Six quantum particles joined as a network of 9 bonds: bounds from springs

Six distinguishable particles of mass 1 move in the two-dimensional continuum at zero total momentum. They are bonded along 12, 13, 14, 15, 16, 23, 24, 34, 56, and H = Σpᵢ²/2mᵢ + Σ_bonds v(r), with ħ = 1. Bound the ground-state energy E for v = −1/r and v = r^(3/2).

Bounds are rounded outwards (lower ones down, upper ones up), and the constants in their formulas in the safe direction; error margins can move even an exact value by one in its last digit. Percentages come from the printed numbers.

If the kinetic energy is at least Σap², with each p conjugate to its bond, then E is at least the sum of the lowest levels e(a) of ap² + v. The naive split divides each particle's 1/2m equally among its bonds. Any springs kr²/2 on the bonds give a split that wastes nothing: if their ground state has ⟨r²⟩ = D on a bond, then a = kD²/2 and p = Σₗ⟨rₗ·r⟩pₗ/⟨r²⟩ (optimized Hall–Post). In the tables D, a and e are rounded down in turn, and sums count each bond of a row. For k = 1 the normal modes' z = ω² solve (z − 1)(z − 3)(z − 4)²(z − 6) = 0, and are 1, 3, 4, 4, 6, so Σω = ΣD ≈ 9.182.
bonds | naive a | D | a
12, 13, 14 | 1/10 + 1/6 = 4/15 | 0.956564 | 0.457507
15, 16 | 1/10 + 1/4 = 7/20 | 1.078573 | 0.581659
23, 24, 34 | 1/6 + 1/6 = 1/3 | 0.999999 | 0.499999
56 | 1/4 + 1/4 = 1/2 | 1.154700 | 0.666666

For v = −1/r, scaling gives e(a) = −1/a. The best springs obey k ∝ 1/D^(3/2), solved by iteration (0.04 s) and rounded.
bond | naive e | e at k = 1 | tuned k | D | a | e
12 (×3) | −3.750 | −2.186 | 1 | 0.9784 | 0.4786 | −2.090
15 (×2) | −2.858 | −1.720 | 0.56 | 1.4370 | 0.5781 | −1.730
23 (×3) | −3.000 | −2.001 | 0.93 | 1.0273 | 0.4907 | −2.038
56 | −2.000 | −1.501 | 0.46 | 1.6439 | 0.6215 | −1.610
Summing over bonds gives E ≥ −27.966 (naive), −17.502 (k = 1) and −17.454 (tuned k). Parabolas α + 1.14 kr²/2 that touch v lie above it, so envelope theory gives Σα + Σω ≤ −13.082 + 8.168 × √1.14, and E ≤ −4.360. A Gaussian with variances sD has ⟨H⟩ ≤ 2.0419/s − 10.579/√s, so E ≤ −13.702 at s = 0.149. Write it as exp(−ρ²/4s). Any function of this hyperradius ρ sees at most −0.81676∇² − 30.869/ρ in 10 dimensions, the operator that reproduces those terms, so E ≤ −14.403. A sum of 50 Gaussians reaches −15.707 (10 s).
Thus −17.454 ≤ E ≤ −15.707. Relative to the best upper bound, the three splits fall short by 78%, 11% and 11%, and the envelope misses by 72%. Tuning the springs closes 3% of the gap left at k = 1.

For v = r^(3/2), scaling gives e(a) ≥ 1.88446 a^(3/7). The best springs obey k ∝ 1/D^(1/4), solved by iteration (0.05 s) and rounded.
bond | naive e | e at k = 1 | tuned k | D | a | e
12 (×3) | 1.069 | 1.347854 | 1 | 0.958560 | 0.459418 | 1.350264
15 (×2) | 1.201 | 1.493931 | 0.97 | 1.096027 | 0.582618 | 1.494986
23 (×3) | 1.176 | 1.400147 | 0.99 | 1.003771 | 0.498740 | 1.398635
56 | 1.400 | 1.583868 | 0.95 | 1.180562 | 0.662020 | 1.579128
Summing over bonds gives E ≥ 10.537 (naive), 12.815733 (k = 1) and 12.815797 (tuned k). Parabolas α + 1.61 kr²/2 that touch v lie above it, so envelope theory gives Σα + Σω ≤ 1.911 + 9.105 × √1.61, and E ≤ 13.464. A Gaussian with variances sD has ⟨H⟩ ≤ 2.27618/s + 14.2043 s^(3/4), so E ≤ 12.8292 at s = 0.414. Functions of its hyperradius see at most −0.910472∇² + 2.57288 ρ^(3/2) in 10 dimensions, so E ≤ 12.8252. A sum of 50 Gaussians reaches 12.8209 (16 s).
Thus 12.815797 ≤ E ≤ 12.8209. Relative to the best upper bound, the three splits fall short by 18%, 0.040% and 0.040%, and the envelope misses by 5.0%. Tuning the springs closes 1% of the gap left at k = 1.